Bosons with density-assisted hopping on the cross-linked ladder at filling 1

Each site of the infinite cross-linked ladder (two legs, with both diagonals in every square) holds any number of bosons, n = b†b. A site has 2 leg bonds, 1 rung bond and 2 diagonal bonds.
H = −Σ_leg K_ij − Σ_rung K_ij − Σ_diagonal K_ij + Σ u_i, with K_ij = b_i†b_j + 0.05b_i†(n_i + n_j)b_j + h.c. and u = (3/2)n(n − 1).
Bound e, the lowest energy per site at mean density ⟨n⟩ = 1.

Bounds and percentage ranges are rounded outwards (lower ends down, upper ends up). Gaps and other percentages come from the printed numbers.

Anderson's bound writes H as a sum of overlapping cluster Hamiltonians h, each at least its lowest level. A chemical potential handles the density: replacing u by v = u + 3.2n shifts e by 3.2. Each h conserves N = Σ n, so small N can be diagonalized (levels at or near the minimum are rounded down, to certified floors). For the tail of large N, h is bounded by a sum of one-site floors, since K_ij ≤ κ_i + κ_j with κ = 0.95n + 0.1n².
A leg bond has h = −K₁₂ + 0.2(v₁ + v₂). On |1, 1⟩, |2, 0⟩ (symmetrized) it is [1.28, −2.1; −2.1, 1.88]. For N = 0…4 the lowest levels are 0, −0.36, −0.5414, −0.533, −0.333. For whole n the floor is 0.2n² − 0.61n ≥ 0.3n − 1.02 on each end, so h ≥ 0.3N − 2.04, which is at least −0.54 from N = 5 on.
A rung bond has the same h as a leg bond.
A diagonal bond has the same h as a leg bond.
So e ≥ −3.2 − 0.5414 + 1/2 × (−0.5414) − 0.5414 ≥ −4.554.

For the star of bonds around a site, let h be 0.55u + 1.66n at the centre, plus the mean of 0.18u + 0.74n − K over its 2 leg neighbours, plus 0.09u + 0.37n − 0.5K for its rung neighbour, plus the mean of 0.18u + 0.74n − K over its 2 diagonal neighbours. For N = 0…9 the lowest levels are 0, −0.276, −0.482, −0.631, −0.731, −0.783, −0.7912, −0.756, −0.678, −0.559, and none is below −0.398 from there to N = 15. For whole n the floor is 0.575n² − 1.54n ≥ 0.2n − 1.18 on the centre, 0.085n² − 0.24n ≥ 0.2n − 0.555 on each of 2 tips, 0.085n² − 0.24n ≥ 0.2n − 0.555 on one tip and 0.085n² − 0.24n ≥ 0.2n − 0.555 on each of 2 tips, so h ≥ 0.2N − 3.955, which is at least −0.755 from N = 16 on. The stars add up to H with u replaced by u + 3.51n, so e ≥ −3.51 − 0.7912 ≥ −4.302.

Trial states bound e from above. The best Gutzwiller product of one-site states that was found has probabilities P(0), P(1), … ≈ 0.308, 0.440, 0.202, 0.044, 0.005, 0.001, <0.001, … with |⟨b⟩| = 0.99. From its unrounded amplitudes, on-site energy 1.112 and hopping −5.298 give e ≤ −4.186. Products of clusters of 2 sites, holding 1/2 of the diagonal bonds, give −4.189. Matrix-product states of bond dimension 2, 4, 8 and 12 give −4.222, −4.231, −4.232 and −4.232.

In the table, a cluster's bonds first have equal weights within a class, each with its share of its ends. Then each u, n and bond gets its own weight. The chemical potential is optimized for every entry. Sectors up to the listed N are certified one by one, on symmetric states, which hold the lowest level by Perron–Frobenius. A star's rim is the bonds among its tips. A 4-clique is four mutually bonded sites, and also counts as two triangles on one bond. Gaps from the reweighted bounds to −4.232 are relative to T = 5.27, the size of the hopping energy in the matrix-product state.
clusters | sites | N ≤ | states in the largest sector | e ≥ (equal) | e ≥ (reweighted) | gap | seconds
bonds | 2, 2, 2 | 24 | 13 | −4.554 | −4.554 | 6.1% | 0.4
triangles | 3 | 8 | 45 | −4.424 | −4.424 | 3.6% | 0.2
4-cliques | 4 | 10 | 76 | −4.362 | −4.362 | 2.5% | 0.1
two triangles on one bond | 4, 4, 4 | 10 | 161 | −4.363 | −4.362 | 2.5% | 0.8
stars | 6 | 15 | 5016 | −4.303 | −4.302 | 1.3% | 2
stars with their rims | 6 | 15 | 3936 | −4.304 | −4.302 | 1.3% | 2

Once averaged over the lattice's symmetries, a state has the same ⟨n⟩, ⟨u⟩ and ⟨K⟩ throughout each class, and reweighting exploits that. The optimum of the equally weighted stars with their rims has these uncertified averages:
part | averages | its best share of the class's u or K
α: 2 sites of degree 5 | ⟨n⟩ = 1.00, ⟨u⟩ = 0.979 | 0.64
β: 4 sites of degree 3 | ⟨n⟩ = 1.00, ⟨u⟩ = 0.955 | 0.36
4 leg bonds α–β | ⟨K⟩ = 2.11 | 1.00
1 rung bond α–α | ⟨K⟩ = 2.11 | 1.00
4 diagonal bonds α–β | ⟨K⟩ = 2.11 | 1.00
2 rung bonds β–β | ⟨K⟩ = 2.11 | <0.01
After reweighting, ⟨u⟩ = 0.971 on sites, ⟨K⟩ = 2.11 on leg bonds, ⟨K⟩ = 2.11 on rung bonds and ⟨K⟩ = 2.11 on diagonal bonds. Leaving the weights of n, of u or of the bonds unoptimized gives −4.303, −4.304 or −4.304. With all weights free, also making equivalent sites agree on every P(n) up to n = 4 adds nothing visible. At the reweighted optimum (−4.302) the 6-site cluster has N = 6, and P(n) ≈ 0.283, 0.473, 0.208, 0.034, 0.002, <0.001, … on a site of degree 5, against 0.295, 0.457, 0.205, 0.039, 0.004, <0.001, … in the matrix-product state. Thus −4.302 ≤ e ≤ −4.232, and the Gutzwiller bound is too high by 0.87% to 2.3% of T.

With the hopping scaled by s, using reweighted stars with their rims:
s | e ≥ | Gutzwiller e ≤ | its largest |⟨b⟩|
1/4 | −0.536 | −0.439 | 0.88
1/2 | −1.716 | −1.600 | 0.96
3/4 | −2.993 | −2.873 | 0.98
5/4 | −5.626 | −5.519 | 0.99
As e is concave in s, the true hopping energy at s = 1 is at least (−5.626 + 4.232)/0.25 = −5.576 and at most (−4.232 + 1.716)/0.5 = −5.032.